Bound states of a tree with four attractive vertices and two leads

The wires are AB, BC, BD, CE, DF, EG, FH, FI, GJ, IL, LM of length 1; IK, MN of length 2. Half-infinite leads start at C and N. A continuous ψ has the energy ∫ψ′² + Σαψ(vertex)², with α = −1 at N; α = −1/2 at B, D and M; α = 0 at H and J; α = 1 at C, E, F, G, I, K and L; α = 2 at A. Count the levels λ = −κ² below the continuum, and bound them.

Bounds on λ and κ are rounded outwards (lower ones down, upper ones up), and for the supersolution κ coth κℓ is rounded down and κ/sinh κℓ up. Percentages come from the printed bounds, and are rounded up.

For given vertex values, named after the vertices, the least energy is approached with ψ linear on the wires and nearly constant on the leads:

3A² + 5B²/2 + 3C² + 3D²/2 + 3E² + 4F² + 3G² + H² + 7I²/2 + J² + 3K²/2 + 3L² + M² − N²/2 − 2AB − 2BC − 2BD − 2CE − 2DF − 2EG − 2FH − 2FI − 2GJ − IK − 2IL − 2LM − MN
= 3(A − B/3)² + (H − F)² + (J − G)² + 2(G − E/2)² + (5/2)(E − 2C/5)² + (13/5)(C − 5B/13)² + (139/78)(B − 78D/139)² + (261/278)(D − 278F/261)² + (505/261)(F − 261I/505)² + (3/2)(K − I/3)² + (4267/1515)(I − 1515L/4267)² + (11286/4267)(L − 4267M/11286)² + (7019/11286)(M − 5643N/7019)² − (6331/7019)N².

With one negative square, there is exactly one negative level.

Cutting every wire at its midpoint lowers all levels, and forcing ψ = 0 at a vertex's neighbours raises the lowest. Either way, each attractive vertex is left at the centre of a star, whose κ solves one equation.

vertex | cut star | pinned star
B | κ[3 tanh(κ/2)] = 1/2, κ ≤ 0.586 | unbound: Σ1/ℓ = 3 ≥ 1/2
D | κ[2 tanh(κ/2)] = 1/2, κ ≤ 0.723 | unbound: Σ1/ℓ = 2 ≥ 1/2
M | κ[tanh(κ/2) + tanh(κ)] = 1/2, κ ≤ 0.602 | unbound: Σ1/ℓ = 3/2 ≥ 1/2
N | κ[1 + tanh(κ)] = 1, κ ≤ 0.64 | κ[1 + coth(2κ)] = 1, κ ≥ 0.398

So −0.523 ≤ λ₁ ≤ −0.158.

For given vertex values, the least energy plus κ²∫ψ² is a quadratic form. Its matrix Q has the diagonal α + κ×(leads) + Σκ coth κℓ and the off-diagonals −κ/sinh κℓ. At κ = 0.53, (κ coth κℓ, κ/sinh κℓ) is (1.091, 0.955) for ℓ = 1; (0.674, 0.418) for ℓ = 2. Rounded down and applied to (1, 2, 1, 3, 1, 2, 1, 2, 2, 1, 1, 4, 10, 21), Q gives

A: 3.091×1 − 0.955×2 = 1.181
B: 2.773×2 − 0.955×(1 + 1 + 3) = 0.771
C: 3.712×1 − 0.955×(2 + 1) = 0.847
D: 1.682×3 − 0.955×(2 + 2) = 1.226
E: 3.182×1 − 0.955×(1 + 1) = 1.272
F: 4.273×2 − 0.955×(3 + 2 + 2) = 1.861
G: 3.182×1 − 0.955×(1 + 1) = 1.272
H: 1.091×2 − 0.955×2 = 0.272
I: 3.856×2 − 0.955×(2 + 4) − 0.418×1 = 1.564
J: 1.091×1 − 0.955×1 = 0.136
K: 1.674×1 − 0.418×2 = 0.838
L: 3.182×4 − 0.955×(2 + 10) = 1.268
M: 1.265×10 − 0.955×4 − 0.418×21 = 0.052
N: 0.204×21 − 0.418×10 = 0.104

Such a positive vector with no negative row (a supersolution) makes Q positive semidefinite, so λ₁ ≥ −0.2809. In general Q has one negative pivot for each level below −κ². Take the pivots from A to N.

At κ = 0.52 they are 3.09, 2.47, 3.33, 1.27, 2.89, 3.54, 2.86, 0.830, 3.51, 0.769, 1.62, 2.91, 0.943, 0.0013, and at 0.519 the negative one is N's −0.00082, so −0.2704 ≤ λ₁ ≤ −0.2693.

Against that upper bound, κ² of the deepest cut star overstates the binding energy by at most 95%, and the supersolution, with κ set just above the numerical ground state's, overstates it by at most 4.4%.

With R the inverse of the zero-energy form's matrix, changing one α by −1/Rᵥᵥ makes that form singular, and a level passes through zero.

vertex | α | Rᵥᵥ | the count becomes
A | 2 | 223/487 | 2 for α < −41/223 ≈ −0.184
B | −1/2 | 546/487 | 2 for α < −380/273 ≈ −1.39
C | 1 | 0.5505 | 2 for α < about −0.817
D | −1/2 | 1.778 | 2 for α < about −1.06
E | 1 | 0.4881 | 2 for α < about −1.05
F | 1 | 0.6287 | 2 for α < about −0.591
G | 1 | 0.6220 | 2 for α < about −0.608
H | 0 | 1.629 | 2 for α < about −0.614
I | 1 | 0.4188 | 2 for α < about −1.39
J | 0 | 1.622 | 2 for α < about −0.617
K | 1 | 0.7132 | 2 for α < about −0.402
L | 1 | 0.5055 | 2 for α < about −0.978
M | −1/2 | 0.8913 | 2 for α < about −1.62
N | −1 | −1.1087 | 0 for α ≥ about −0.0980